Two qubits with ZZ coupling, and one mode with transverse coupling

With Pauli matrices X, Y, Z and an untruncated oscillator a, in units of a's quantum,
H = 1.5(Z₁ + Z₂) + Z₁Z₂ + a†a + (X₁ + 0.5X₂)(a + a†).
Bound the ground energy E from below, by sums of squares and by constraints on the ground state's moments.

Bounds are rounded outwards (lower ones down, upper ones up). Gaps and percentages come from the printed numbers, unless stated otherwise.

H is real and commutes with Z₁Z₂(−1)^(a†a). A Ritz state with up to 16 quanta gives E ≤ −3.11246494, which is S ≈ 1.11 below the uncoupled level at −2.000. Dropping the square A†A with A = X₁ + 0.5X₂ + a leaves −1.25 + 1.5(Z₁ + Z₂) − X₁X₂ + Z₁Z₂, so E ≥ −3.4123, a gap of 0.27 S.

Any other squares A†A may be dropped too, if what remains acts on the qubits alone. Letting A combine a, a† and qubit operators of the same symmetry gives −3.1696, closing 81% of that gap. Further terms in A, the best pair first, with the runners-up in brackets:
X₁X₂a and X₁X₂a†: −3.1351, 92% closed (in their place, the pair with Z₁a would reach about −3.1477 and that with Z₁Z₂a −3.1510).
Z₂a and Z₂a†: −3.1260, 95% closed (in their place, the pair with iX₁Y₂a would reach about −3.1260 and that with Y₁Y₂a −3.1309).
Z₁Z₂a and Z₁Z₂a†: −3.1216, 97% closed (in their place, the pair with Z₁a would reach about −3.1242 and that with iY₁X₂a −3.1243).

Pruned and rounded, such a certificate is H = R + Σ Qᵢⱼvᵢ†vⱼ, with Q positive semidefinite and given by its lower triangle:
v = (X₁, iY₁, X₂, iY₂, X₁Z₂, Z₁X₂, iZ₁Y₂, a, a†),
Q = [1.111; −0.371, 0.264; 0.608, −0.236, 0.366; −0.527, 0.275, −0.377, 0.499; 0.14, −0.136, 0.157, −0.292, 0.223; 0.153, −0.234, 0.135, −0.225, 0.156, 0.265; −0.348, 0.227, −0.23, 0.28, −0.148, −0.197, 0.205; 0.851, −0.118, 0.385, −0.168, −0.107, −0.116, −0.111, 0.932; 0.149, −0.118, 0.115, −0.168, 0.107, 0.116, −0.111, 0, 0.068].
Expanding reproduces H's terms with oscillators, here up to adjoints:
X₁a: 0.851 + 0.149 = 1
X₂a: 0.385 + 0.115 = 0.5
a†a: 0.932 + 0.068 = 1
iY₁a: 0.118 − 0.118 = 0
iY₂a: 0.168 − 0.168 = 0
X₁Z₂a: −0.107 + 0.107 = 0
Z₁X₂a: −0.116 + 0.116 = 0
iZ₁Y₂a: 0.111 − 0.111 = 0
What remains is R = −3.001 − 0.072(Z₁ − Z₂) − 0.164X₁X₂ − 0.166Y₁Y₂ − 0.182Z₁Z₂, whose lowest eigenvalue gives E ≥ −3.185. This short version closes 76% of the first gap.

Allowing every A that is linear in the oscillator is the same as minimizing ⟨H⟩ over moments of degree 2 with all ⟨A†A⟩ ≥ 0, and gives −3.1205. An eigenstate also has ⟨[H, O]⟩ = 0, which that optimum violates. Of the most violated cases, these four gain most, with shares from unrounded bounds:
[H, X₁Z₂a] = −Z₂ − 0.5iX₁Y₂ + 2iY₁a − X₁Z₂a + 3iY₁Z₂a − i(X₁Y₂a² + X₁Y₂a†a) has the mean −0.089. Imposed alone, it closes 11% of what is left.
[H, X₂a] = −0.5 − X₁X₂ − X₂a + 3iY₂a + 2iZ₁Y₂a has the mean −0.049. Imposed alone, it closes 7.3% of what is left.
[H, Z₁X₂a] = −0.5Z₁ − iY₁X₂ + 2iY₂a − Z₁X₂a + 3iZ₁Y₂a − 2i(Y₁X₂a² + Y₁X₂a†a) has the mean −0.10. Imposed alone, it closes 7.2% of what is left.
[H, iY₂a] = −0.5Z₂ − iX₁Y₂ + 3X₂a − iY₂a + 2Z₁X₂a − Z₂a² − Z₂a†a has the mean 0.10. Imposed alone, it closes 3.2% of what is left.
A ground state has ⟨O†[H, O]⟩ ≥ 0 as well, since O cannot lower its energy. One case limits the fourth moment:
O = a²: ⟨2X₁a†²a + X₂a†²a + 2a†²a²⟩ ≤ 0.

In the table O runs over the products whose commutator fits the degree, and ⟨Oᵢ†[H, Oⱼ]⟩ is a positive matrix.
constraints | moments | lower bound | gap/S | time
degree 2: squares | 27 | −3.1205 | 0.0072 | 20 ms
and [H, O] | 27 | −3.1147 | 0.0020 | 20 ms
and O†[H, O] | 27 | −3.1143 | 0.0017 | 40 ms
degree 4: squares alone | 65 | −3.1205 | 0.0072 | 40 ms
and O†[H, O] for O = a² | 65 | −3.1181 | 0.0051 | 30 ms
and [H, O] | 65 | −3.1140 | 0.0014 | 40 ms
and O†[H, O] | 65 | −3.11246495* | 9.0e-9 | 0.2 s
*Proved, but the solver was too inaccurate to tell whether these constraints give more.
Squares of degree 4 alone gain nothing, as their quartic terms cannot cancel. The solver's residuals are bounded with the ground state's ‖aᵏψ‖ ≤ 1.5ᵏ, which follows from taking those powers for O. Maximizing ⟨H⟩ under the last row's constraints gives E ≤ −3.112450 with no trial state.

With ⟨H⟩ held below the Ritz bound, the sixth row encloses these moments of the equal mixture of ground states:
moment | first row's optimum (uncertified) | proved
⟨Z₁⟩ | −0.379 | [−0.38, −0.35]
⟨Z₂⟩ | −0.677 | [−0.671, −0.662]
⟨Z₁Z₂⟩ | 0.196 | [0.16, 0.19]
⟨X₁a⟩ | −1.187 | [−1.19, −1.16]
⟨X₂a⟩ | −0.958 | [−0.97, −0.94]
⟨a²⟩ | 1.666 | [1.63, 1.67]
⟨a†a⟩ | 1.599 | [1.54, 1.59]